Closed walks for free fermions on a graph of nine sites and 15 bonds

Each site has one fermion mode, and the number of particles is free. Enclose the lowest eigenvalue E₀ of
  (a) H = (−c₁†c₂ − c₁†c₃ − c₁†c₄ − c₂†c₄ − c₂†c₅ − c₃†c₄ − c₃†c₆ − c₄†c₅ − c₄†c₆ − c₄†c₇ − c₅†c₇ − c₅†c₈ − c₆†c₇ − c₇†c₈ − c₈†c₉ + h.c.) + 2c₁†c₁ + 2c₃†c₃ + 2c₈†c₈ + c₉†c₉
  (b) H = (−2c₁†c₂ − 2c₁†c₃ − c₁†c₄ − c₂†c₄ − c₂†c₅ − c₃†c₄ − 2c₃†c₆ − c₄†c₅ − c₄†c₆ − c₄†c₇ − c₅†c₇ − 2c₅†c₈ − c₆†c₇ − 2c₇†c₈ − 3c₈†c₉ + h.c.) + c₁†c₁ + 2c₂†c₂ + c₃†c₃ + 2c₅†c₅ + 2c₆†c₆ + 2c₇†c₇

Bounds, including intermediate ones, are rounded outwards (lower ones down, upper ones up). Percentages come from the rounded numbers as printed.

(a) Let T be the one-particle matrix. Filling its negative levels gives E₀ = (tr T − S)/2, with S = tr |T|. S is bounded through the traces of powers of T, which are sums over closed walks. Here tr T = 7. Applied to each site's unit vector, T, T² and T³ give
  site 1 (and 3, in another order): (2, −1, −1, −1, 0, 0, 0, 0, 0), (7, −1, −3, 0, 2, 2, 1, 0, 0), (18, −9, −15, −8, 0, 2, −4, −3, 0)
  site 2 (and 6): (−1, 0, 0, −1, −1, 0, 0, 0, 0), (−1, 3, 2, 2, 1, 1, 2, 1, 0), (−9, −2, 2, −8, −8, −6, −5, −1, −1)
  site 4: (−1, −1, −1, 0, −1, −1, −1, 0, 0), (0, 2, 0, 6, 2, 2, 2, 2, 0), (−8, −8, −8, −8, −12, −8, −12, 0, −2)
  site 5 (and 7): (0, −1, 0, −1, 0, 0, −1, −1, 0), (2, 1, 1, 2, 4, 2, 2, −1, 1), (0, −8, −4, −12, −4, −5, −7, −9, 2)
  site 8: (0, 0, 0, 0, −1, 0, −1, 2, −1), (0, 1, 0, 2, −1, 1, −1, 7, −3), (−3, −1, −3, 0, −9, −1, −9, 19, −10)
  site 9: (0, 0, 0, 0, 0, 0, 0, −1, 1), (0, 0, 0, 0, 1, 0, 1, −3, 2), (0, −1, 0, −2, 2, −1, 2, −10, 5)
Their squared norms add up to tr T² = 2·7 + 2·3 + 6 + 2·4 + 7 + 2 = 43, tr T⁴ = 2·68 + 2·25 + 56 + 2·36 + 66 + 15 = 395 and tr T⁶ = 2·723 + 2·280 + 612 + 2·399 + 643 + 139 = 4198. By Hölder's inequality, √((tr T²)³/tr T⁴) ≤ S ≤ √(n tr T²) for n sites. That is √(43³/395) ≤ S ≤ √(9·43), or 14.1874 ≤ S ≤ 19.6724.

By the rows' sums of absolute values, every level has a size x between 0 and 6. Sum over the levels a polynomial that is nonnegative there, and whose only odd power is x:
  (x − 2)²(6 − x)(x + 10) = −x⁴ + 72x² − 256x + 240, so S ≤ (−395 + 72·43 + 240·9)/256 = 4861/256 ≤ 18.9883
  (x² − 5x + 5)²(x² + 10x + 30) = x⁶ − 35x⁴ + 575x² − 1250x + 750, so S ≤ (4198 − 35·395 + 575·43 + 750·9)/1250 = 17.4784
  x(x − 3)²(6 − x)(2x² + 24x + 81) = −2x⁶ + 117x⁴ − 2349x² + 4374x, so S ≥ (2·4198 − 117·395 + 2349·43)/4374 ≥ 14.4462
Finally, E₀ = (7 − S)/2.

Hence −5.2392 ≤ E₀ ≤ −3.7231, a gap of 21% of the upper bound's depth below the spectrum's mean (at 7/2). Numerically (uncertified) E₀ ≈ −5.0120, so the upper bound has 85% of the slack.

(b) Here tr T = 10. Applied to each site's unit vector, T, T² and T³ give
  site 1 (and 3): (1, −2, −2, −1, 0, 0, 0, 0, 0), (10, −5, −3, 3, 3, 5, 1, 0, 0), (23, −36, −36, −11, 7, 12, −9, −8, 0)
  site 2 (and 6): (−2, 2, 0, −1, −1, 0, 0, 0, 0), (−5, 10, 5, 1, −3, 1, 2, 2, 0), (−36, 32, 12, −10, −23, −11, 1, 2, −6)
  site 4: (−1, −1, −1, 0, −1, −1, −1, 0, 0), (3, 1, 3, 6, 0, 1, 0, 4, 0), (−11, −10, −11, −8, −15, −10, −15, 0, −12)
  site 5 (and 7): (0, −1, 0, −1, 2, 0, −1, −2, 0), (3, −3, 1, 0, 11, 2, 1, −2, 6), (7, −23, −9, −15, 28, 1, −7, −42, 6)
  site 8: (0, 0, 0, 0, −2, 0, −2, 0, −3), (0, 2, 0, 4, −2, 2, −2, 17, 0), (−8, 2, −8, 0, −42, 2, −42, 8, −51)
  site 9: (0, 0, 0, 0, 0, 0, 0, −3, 0), (0, 0, 0, 0, 6, 0, 6, 0, 9), (0, −6, 0, −12, 6, −6, 6, −51, 0)
So tr T² = 2·10 + 2·10 + 6 + 2·11 + 17 + 9 = 94, tr T⁴ = 2·178 + 2·169 + 72 + 2·185 + 321 + 153 = 1610 and tr T⁶ = 2·3580 + 2·3255 + 1100 + 2·3518 + 6329 + 2889 = 31024. By Hölder's inequality, √(94³/1610) ≤ S ≤ √(9·94), or 22.7132 ≤ S ≤ 29.0861.

Now x ≤ 7:
  (x − 3)²(7 − x)(x + 13) = −x⁴ + 118x² − 600x + 819, so S ≤ (−1610 + 118·94 + 819·9)/600 ≤ 28.0884
  (x² − 6x + 7)²(x² + 12x + 43) = x⁶ − 51x⁴ + 1191x² − 3024x + 2107, so S ≤ (31024 − 51·1610 + 1191·94 + 2107·9)/3024 ≤ 26.3992
Finally, E₀ = (10 − S)/2.

Hence −8.1996 ≤ E₀ ≤ −6.3566, a gap of 16% of the upper bound's depth below the spectrum's mean (at 5). Numerically E₀ ≈ −7.3780, so the upper bound has 55% of the slack.